The total spin of the ground state of a Heisenberg magnet on a graph of five sites and seven bonds

Site i has spin sᵢ and spin vector Sᵢ (ħ = 1). How large can the total spin of a ground state be, and how much does a larger spin cost?
  (a) H = S₁·S₂ + S₁·S₃ + S₂·S₃ + S₂·S₄ + S₂·S₅ + S₃·S₄ + S₃·S₅, with all spins 1
  (b) H = 3S₁·S₂ + 3S₁·S₃ + S₂·S₃ + 3S₂·S₄ + 3S₂·S₅ + 3S₃·S₄ + 3S₃·S₅, with all spins 1
  (c) H = S₁·S₂ + S₁·S₃ + S₂·S₃ + S₂·S₄ + S₂·S₅ + S₃·S₄ + S₃·S₅, with all spins 3/2

Bounds are rounded outwards (lower ones down, upper ones up). Percentages come from the rounded numbers as printed.

(a) First take the state with
  S₁ + S₄ + S₅ (spin 3) and S₂ + S₃ (spin 2) coupled to spin 1 up, with scalar product −8 and ⟨S₁ᶻ⟩ = ⟨S₄ᶻ⟩ = ⟨S₅ᶻ⟩ = 2/3, ⟨S₂ᶻ⟩ = ⟨S₃ᶻ⟩ = −1/2
In a group of sites at its largest spin p, Sᵢ acts as sᵢ/p times the group's spin, and an inner bond gives sᵢsⱼ. The moments follow from a rule: if spins p and q are coupled to total spin S with Sᶻ = S, the first has the mean z component [S(S+1) + p(p+1) − q(q+1)]/(2S + 2). This gives ⟨H⟩ = −4/3 − 4/3 + 1 − 4/3 − 4/3 − 4/3 − 4/3 = −7.

Over all pairs of a group with total spin S, Σ Sᵢ·Sⱼ = [S(S+1) − Σ sᵢ(sᵢ+1)]/2. Two groups of sites whose spins add up to p and q have, at total spin S, a scalar product of at least [S(S+1) − p(p+1) − q(q+1)]/2. When a block's field μ equals one of its allowed values of S, S(S+1)/2 − μS is least there. A multiplet of spin 2 or more has a member with Σᵢ Sᵢᶻ ≥ 2. On it, write H as the sum of the left sides in
  (2/9)[S₂·(S₁ + S₄ + S₅) − 3(S₁ + S₂ + S₄ + S₅)ᶻ] ≥ (2/9)[(12 − 2 − 12)/2 − 9] = −20/9
  (2/9)[S₃·(S₁ + S₄ + S₅) − 3(S₁ + S₃ + S₄ + S₅)ᶻ] ≥ −20/9
  (4/9)[(S₂ + S₃)·(S₁ + S₄ + S₅) − 2(S₁ + S₂ + S₃ + S₄ + S₅)ᶻ] ≥ (4/9)[(6 − 6 − 12)/2 − 4] = −40/9
  (1/3)[S₁·S₂ + S₁·S₃ + S₂·S₃ − (S₁ + S₂ + S₃)ᶻ] ≥ (1/3)[(2 − 3·2)/2 − 1] = −1
  (1/3)[S₂·S₃ + S₂·S₄ + S₃·S₄ − (S₂ + S₃ + S₄)ᶻ] ≥ −1
  (1/3)[S₂·S₃ + S₂·S₅ + S₃·S₅ − (S₂ + S₃ + S₅)ᶻ] ≥ −1
  (23/9)Σᵢ Sᵢᶻ ≥ 46/9
The shared terms add up: 2/9 + 4/9 + 1/3 = 1 for S₁·S₂, S₂·S₄, S₂·S₅, S₁·S₃, S₃·S₄, S₃·S₅; −(2/9)·3 − (4/9)·2 − 1/3 − 1/3 − 1/3 + 23/9 = 0 for S₂ᶻ, S₃ᶻ; −(2/9)·3 − (2/9)·3 − (4/9)·2 − 1/3 + 23/9 = 0 for S₁ᶻ, S₄ᶻ, S₅ᶻ; 1/3 + 1/3 + 1/3 = 1 for S₂·S₃. So its energy is at least −61/9 ≥ −6.7778.

Every ground state therefore has spin at most 1, and reaching spin 2 costs at least −61/9 + 7 = 2/9 ≥ 0.2222. Numerically (uncertified) the two energies are −7.000 and −5.000, so that is 11% of the true cost.

(b) First take the state with
  S₁ + S₄ + S₅ (spin 3) and S₂ + S₃ (spin 2) coupled to spin 1 up, with scalar product −8 and ⟨S₁ᶻ⟩ = ⟨S₄ᶻ⟩ = ⟨S₅ᶻ⟩ = 2/3, ⟨S₂ᶻ⟩ = ⟨S₃ᶻ⟩ = −1/2
This gives ⟨H⟩ = 3·(−4/3) + 3·(−4/3) + 1 + 3·(−4/3) + 3·(−4/3) + 3·(−4/3) + 3·(−4/3) = −23.

A multiplet of spin 2 or more has a member with Σᵢ Sᵢᶻ ≥ 2. On it, write H as the sum of the left sides in
  (2/9)[S₂·(S₁ + S₄ + S₅) − 3(S₁ + S₂ + S₄ + S₅)ᶻ] ≥ −20/9
  (2/9)[S₃·(S₁ + S₄ + S₅) − 3(S₁ + S₃ + S₄ + S₅)ᶻ] ≥ −20/9
  (22/9)[(S₂ + S₃)·(S₁ + S₄ + S₅) − 2(S₁ + S₂ + S₃ + S₄ + S₅)ᶻ] ≥ (22/9)[(6 − 6 − 12)/2 − 4] = −220/9
  (1/3)[S₁·S₂ + S₁·S₃ + S₂·S₃ − (S₁ + S₂ + S₃)ᶻ] ≥ −1
  (1/3)[S₂·S₃ + S₂·S₄ + S₃·S₄ − (S₂ + S₃ + S₄)ᶻ] ≥ −1
  (1/3)[S₂·S₃ + S₂·S₅ + S₃·S₅ − (S₂ + S₃ + S₅)ᶻ] ≥ −1
  (59/9)Σᵢ Sᵢᶻ ≥ 118/9
Here 2/9 + 22/9 + 1/3 = 3 for S₁·S₂, S₂·S₄, S₂·S₅, S₁·S₃, S₃·S₄, S₃·S₅; −(2/9)·3 − (22/9)·2 − 1/3 − 1/3 − 1/3 + 59/9 = 0 for S₂ᶻ, S₃ᶻ; −(2/9)·3 − (2/9)·3 − (22/9)·2 − 1/3 + 59/9 = 0 for S₁ᶻ, S₄ᶻ, S₅ᶻ; 1/3 + 1/3 + 1/3 = 1 for S₂·S₃. So its energy is at least −169/9 ≥ −18.7778.

Every ground state therefore has spin at most 1, and reaching spin 2 costs at least −169/9 + 23 = 38/9 ≥ 4.2222. Numerically the two energies are −23.000 and −17.000, so that is 70% of the true cost.

(c) First take the state with
  S₁ + S₄ + S₅ (spin 9/2) and S₂ + S₃ (spin 3) coupled to spin 3/2 up, with scalar product −33/2 and ⟨S₁ᶻ⟩ = ⟨S₄ᶻ⟩ = ⟨S₅ᶻ⟩ = 11/10, ⟨S₂ᶻ⟩ = ⟨S₃ᶻ⟩ = −9/10
This gives ⟨H⟩ = −11/4 − 11/4 + 9/4 − 11/4 − 11/4 − 11/4 − 11/4 = −57/4 = −14.25.

A multiplet of spin 7/2 or more has a member with Σᵢ Sᵢᶻ ≥ 7/2. On it, write H as the sum of the left sides in
  (1/4)[S₂·(S₁ + S₄ + S₅) − 4(S₁ + S₂ + S₄ + S₅)ᶻ] ≥ (1/4)[(20 − 15/4 − 99/4)/2 − 16] = −81/16
  (1/4)[S₃·(S₁ + S₄ + S₅) − 4(S₁ + S₃ + S₄ + S₅)ᶻ] ≥ −81/16
  (5/12)[(S₂ + S₃)·(S₁ + S₄ + S₅) − (7/2)(S₁ + S₂ + S₃ + S₄ + S₅)ᶻ] ≥ (5/12)[(63/4 − 12 − 99/4)/2 − 49/4] = −455/48
  (1/3)[S₁·S₂ + S₁·S₃ + S₂·S₃ − (3/2)(S₁ + S₂ + S₃)ᶻ] ≥ (1/3)[(15/4 − 3·(15/4))/2 − 9/4] = −2
  (1/3)[S₂·S₃ + S₂·S₄ + S₃·S₄ − (3/2)(S₂ + S₃ + S₄)ᶻ] ≥ −2
  (1/3)[S₂·S₃ + S₂·S₅ + S₃·S₅ − (3/2)(S₂ + S₃ + S₅)ᶻ] ≥ −2
  (95/24)Σᵢ Sᵢᶻ ≥ 665/48
Here 1/4 + 5/12 + 1/3 = 1 for S₁·S₂, S₂·S₄, S₂·S₅, S₁·S₃, S₃·S₄, S₃·S₅; −(1/4)·4 − (5/12)·(7/2) − (1/3)·(3/2) − (1/3)·(3/2) − (1/3)·(3/2) + 95/24 = 0 for S₂ᶻ, S₃ᶻ; −(1/4)·4 − (1/4)·4 − (5/12)·(7/2) − (1/3)·(3/2) + 95/24 = 0 for S₁ᶻ, S₄ᶻ, S₅ᶻ; 1/3 + 1/3 + 1/3 = 1 for S₂·S₃. So its energy is at least −47/4 = −11.75.

Every ground state therefore has spin at most 5/2, and reaching spin 7/2 costs at least −47/4 + 57/4 = 5/2 = 2.5. Numerically the two energies are −14.250 and −8.250, so that is 42% of the true cost.